Random isotopes in a harmonic two-sublattice honeycomb lattice: the zero-point energy

Atoms of mass 1 (A) and 3 (B) on the infinite two-sublattice honeycomb lattice (every bond joins an A to a B) have one displacement x each. An A site (1/2 of all) has 3 neighbours, and a B site has 3 neighbours. A bond costs ½K(x_i − x_j)², with K = 1, and each site has a tether ½x². Independently, with probability 1/2, each atom has its mass multiplied by 1/4.
Bound the quantum ground-state energy per atom, e, with ħ = 1.

Bounds and ranges, including those in percent, are rounded outwards (lower ends down, upper ends up). Gaps and other percentages come from the printed bounds.

Let ξ = 1 or 4 be the factor on an atom's inverse mass, so that ξ_k = ⟨ξᵏ⟩ = 5/2, 17/2, 65/2, 257/2. With D the force-constant matrix in mass-weighted coordinates, e = ½ tr √D per atom. This is 0.769394 to 0.769395 if every ξ = 1, and 1.538788 to 1.538789 if every ξ = 4. It is jointly concave in the ξ's and, as a trace norm, jointly convex in their square roots. By Jensen's inequality, the uniform crystal with ξ = 5/2 gives e ≤ 1.2166, and that with ξ = 9/4 = ⟨√ξ⟩² gives e ≥ 1.1540. The latter is also the energy of two pure domains, up to rounding.

At most μ₀ = 1 mode per atom can have ω > 0. The moments μ_k = tr Dᵏ per atom are sums over closed walks on the atoms. Staying has the weight 4/m on A and 4/m on B, and stepping along a bond −K/m. Using one atom j times brings a factor ξ_j:
μ₁ = (8/3)ξ₁ = 20/3
μ₂ = (80/9)ξ₂ + ξ₁² = 2945/36
μ₃ = (896/27)ξ₃ + 8ξ₁ξ₂ = 33710/27
μ₄ = (10496/81)ξ₄ + (320/9)ξ₁ξ₃ + 11ξ₂² + (4/3)ξ₁²ξ₂ = 6611393/324

Now 2e sums ω over the modes, and μ_k sums ω²ᵏ. By Hölder's inequality, e ≤ ½√(μ₀μ₁) ≤ 1.2910 and e ≥ ½√(μ₁³/μ₂) ≥ 0.9515. Polynomials that are nonnegative for ω ≥ 0 and have no odd power beyond ω, summed over the modes, do better:
(ω − 1.5)²(ω − 4)²(ω² + 11ω + 36.25) = ω⁶ − 42.5ω⁴ + 841.5625ω² − 1996.5ω + 1305 ≥ 0, so 3993e ≤ 1305μ₀ + 841.5625μ₁ − 42.5μ₂ + μ₃, or e ≤ 1.1739.
ω(ω − 2)²(ω − 4)²(11ω³ + 132ω² + 556ω + 864) = 11ω⁸ − 456ω⁶ + 6576ω⁴ − 47360ω² + 55296ω ≥ 0, so 110592e ≥ 47360μ₁ − 6576μ₂ + 456μ₃ − 11μ₄, or e ≥ 1.1089.

Such polynomials with n double roots need the moments up to μ_2n, and the best roots are Gauss nodes. The moments are exact, from an expansion in the fluctuations of ξ with the listed number of terms.
n | μ_2n/μ_(2n−1) | terms | e ≥ | e ≤ | gap/upper bound | seconds from n − 1 to n
2 | 16.3 | 184 | 1.111 | 1.173 | 5.3% | 0.003
3 | 16.9 | 858 | 1.1342 | 1.1587 | 2.1% | 0.005
4 | 17.0 | 3666 | 1.1472 | 1.1568 | 0.83% | 0.01
5 | 17.0 | 14890 | 1.15356 | 1.15586 | 0.20% | 0.04
6 | 17.1 | 59234 | 1.15462 | 1.15577 | 0.10% | 0.2
8 | 17.2 | 880418 | 1.155501 | 1.155688 | 0.016% | 4
9 | 17.2 | 3346840 | 1.155593 | 1.155682 | 0.0077% | 16
In all, 1.155593 ≤ e ≤ 1.155682.

The random mixture lies 0.130% to 0.138% above two pure domains, so zero-point motion strictly favours demixing. At other probabilities, with n = 8:
probability | μ₁ | μ₂ | e ≥ | e ≤ | excess over domains
0.1 | 52/15 | 21521/900 | 0.846716 | 0.846906 | 0.04% to 0.07%
0.25 | 14/3 | 6521/144 | 0.962708 | 0.962935 | 0.10% to 0.13%
0.75 | 26/3 | 17201/144 | 1.347547 | 1.347646 | 0.082% to 0.090%
0.9 | 148/15 | 142.58 | 1.462381 | 1.462431 | 0.036% to 0.040%